Pairing of 78 active electrons in shells on a sphere's surface: quasi-spin bounds

Above three frozen levels, the model keeps five levels (l=3, l=4, l=5, l=6, l=7) at ε = 0, 4, 9, 15, 22 (in model units), with room for Ω = 7, 9, 11, 13, 15 time-reversed pairs. All 78 electrons are paired (seniority 0). With p_j pairs in level j, and S₊ = Σ S_j₊ creating a pair in any state,
H = 8 p₂ + 18 p₃ + 30 p₄ + 44 p₅ − G S₊S₋, G = 0.4.
Bound the lowest energy E in this sector.

Bounds are rounded outwards (lower ones down, upper ones up), and the terms that go into them to the safe side. Gaps come from the printed numbers, unless stated otherwise.

The levels are quasi-spins 7/2, 9/2, 11/2, 13/2, 15/2, with S_j₊S_j₋ = p_j(Ω_j − p_j + 1). The Fermi sea p = (7, 9, 11, 12, 0) gives E ≤ 630 − 0.4·(7·1 + 9·1 + 11·1 + 12·2) = 609.6. The total quasi-spin is ≤ 55/2, so its Casimir gives S₊S₋ ≤ 39·17 = 663 and E ≥ 630 − 0.4·663 = 364.8. The state φ that attains 663 fills each level to 39/55, and has energy (39/55)·1320 − 265.2 ≤ 670.8.

Schur complement. The state φ draws 39 of 55 places without replacement, so its energy variance is (39·16/54)·[44880/55 − (1320/55)²] ≤ 2773.34. Orthogonal to φ the quasi-spin is ≤ 53/2, so S₊S₋ ≤ 38·16 and H ≥ 630 − 0.4·608 = 386.8. The lower root of (670.8 − E)(386.8 − E) = 2773.34 gives E ≥ 377.3.

Two-level pieces. Write H as a sum of four pieces, each with one step of the spectrum and a share of G, so that E is at least the sum of their minima. With q pairs above level k, a piece is tridiagonal in q, for two quasi-spins that Perron–Frobenius makes maximal.
k | piece | quasi-spins | q | lowest ≥
1 | 8 q − 0.004 S₊S₋ | 7/2, 24 | 32 to 39 | 253.78
2 | 10 q − 0.032 S₊S₋ | 8, 39/2 | 23 to 39 | 216.33
3 | 12 q − 0.148 S₊S₋ | 27/2, 14 | 12 to 28 | 95.52
4 | 14 q − 0.216 S₊S₋ | 20, 15/2 | 0 to 15 | −38.76
Piece 1 has diagonal (253.796, 261.84, 269.9, 277.976, 286.068, 294.176, 302.3, 310.44) and off-diagonal −0.004·(√3696, √6120, √7350, √7488, √6660, √5016, √2730). Shifted by −253.78, its pivots are 0.0160, 4.36, 16.1, 24.2, 32.3, 40.4, 48.5, 57 > 0.
Summing all four, E ≥ 526.8.

Barta. No off-diagonal element of H is positive, so E is at least the least local energy Hψ/ψ of any ψ > 0. With the amplitude Π x_j^p_j on each placement of the 39 pairs, Hψ/ψ = Σ 2ε_j p_j − G[39 + (Σ p_j/x_j)(Σ (Ω_j − p_j) x_j)]. For x = 1, 0.846, 0.671, 0.452, 0.2, the five lowest of the 4,054 fillings p and the highest are
(2, 9, 0, 13, 15): 1122 − 0.4·(39 + 116.4·12.381) ≥ 529.9
(3, 8, 0, 13, 15): 1114 − 0.4·(39 + 116.218·12.227) ≥ 530.0
(7, 4, 0, 13, 15): 1082 − 0.4·(39 + 115.49·11.611) ≥ 530.0
(0, 0, 11, 13, 15): 1248 − 0.4·(39 + 120.155·14.614) ≥ 530.0
(4, 7, 0, 13, 15): 1106 − 0.4·(39 + 116.04·12.073) ≥ 530.0
(0, 9, 11, 13, 6): 924 − 0.4·(39 + 85.793·8.8) ≥ 606.4
So E ≥ 529.9.

Cauchy–Schwarz. Here the hole ordering S₊S₋ = S₋S₊ + 23 does better. With weights w = 0.071, 0.114, 0.166, 0.289, 0.36 of sum 1, S₋S₊ ≤ Σ S_j₋S_j₊/w_j, so H ≥ Σ f_j(p_j) − 9.2 with convex f_j:
f₁ = −(0.4/0.071)(p + 1)(7 − p), increments −28.2, −16.9, −5.6, 5.6, 16.9, 28.2, 39.4
f₂ = 8 p − (0.4/0.114)(p + 1)(9 − p), increments −16.6, −9.5, −2.5, 4.5, …, 39.6
f₃ = 18 p − (0.4/0.166)(p + 1)(11 − p), increments −3.7, 1.1, 6.0, 10.8, …, 44.5
f₄ = 30 p − (0.4/0.289)(p + 1)(13 − p), increments 14.8, 17.5, 20.3, 23.1, …, 48.0
f₅ = 44 p − (0.4/0.36)(p + 1)(15 − p), increments 29.6, 31.8, 34.0, 36.2, …, 60.7
The 39 smallest increments end at 39.6 (next: 39.7) and give p = (7, 9, 9, 9, 5), so E ≥ 0 + 72 + 113.8 + 214.63 + 153.33 − 9.2 ≥ 544.5.

The projected BCS state (S₁₊ + 0.81 S₂₊ + 0.58 S₃₊ + 0.33 S₄₊ + 0.14 S₅₊)³⁹|0⟩/39! has a squared norm of about 2.68×10⁻¹⁴, the t³⁹ coefficient of (1 + t)⁷ (1 + 0.6561 t)⁹ (1 + 0.3364 t)¹¹ (1 + 0.1089 t)¹³ (1 + 0.0196 t)¹⁵. It has ⟨p⟩ ≈ 6.73, 8.47, 9.81, 9.39, 4.61 and, from unrounded values, Σ 2ε_j⟨p_j⟩ ≤ 728.58 and ⟨S₊S₋⟩ ≥ 428.359, so E ≤ 728.58 − 0.4·428.359 ≤ 557.24. Barta's least and greatest local energies Hψ/ψ for a converged ψ > 0 (4,054 components, 0.1 s) give 557.09 ≤ E ≤ 557.10, with ⟨p⟩ ≈ 6.73, 8.48, 9.83, 9.40, 4.55. That upper bound is a gain of 52.5 on the sea, of which this projected state misses 0.27%.

The column G = 0.4 gives the gap from each lower bound above to 557.10, as a share of that gain. The other two use their own gains, and retuned, unrounded bounds.
method | G = 0.1 | G = 0.4 | G = 1.6 | time
Casimir | 7846% | 366% | 39% | <1 ms
Schur | 8295% | 342% | 28% | <1 ms
two-level pieces | 431% | 58% | 2.3% | 0.2 s
Barta | 615% | 52% | 1.5% | 70 ms
Cauchy–Schwarz | 371% | 24% | 13% | 0.2 s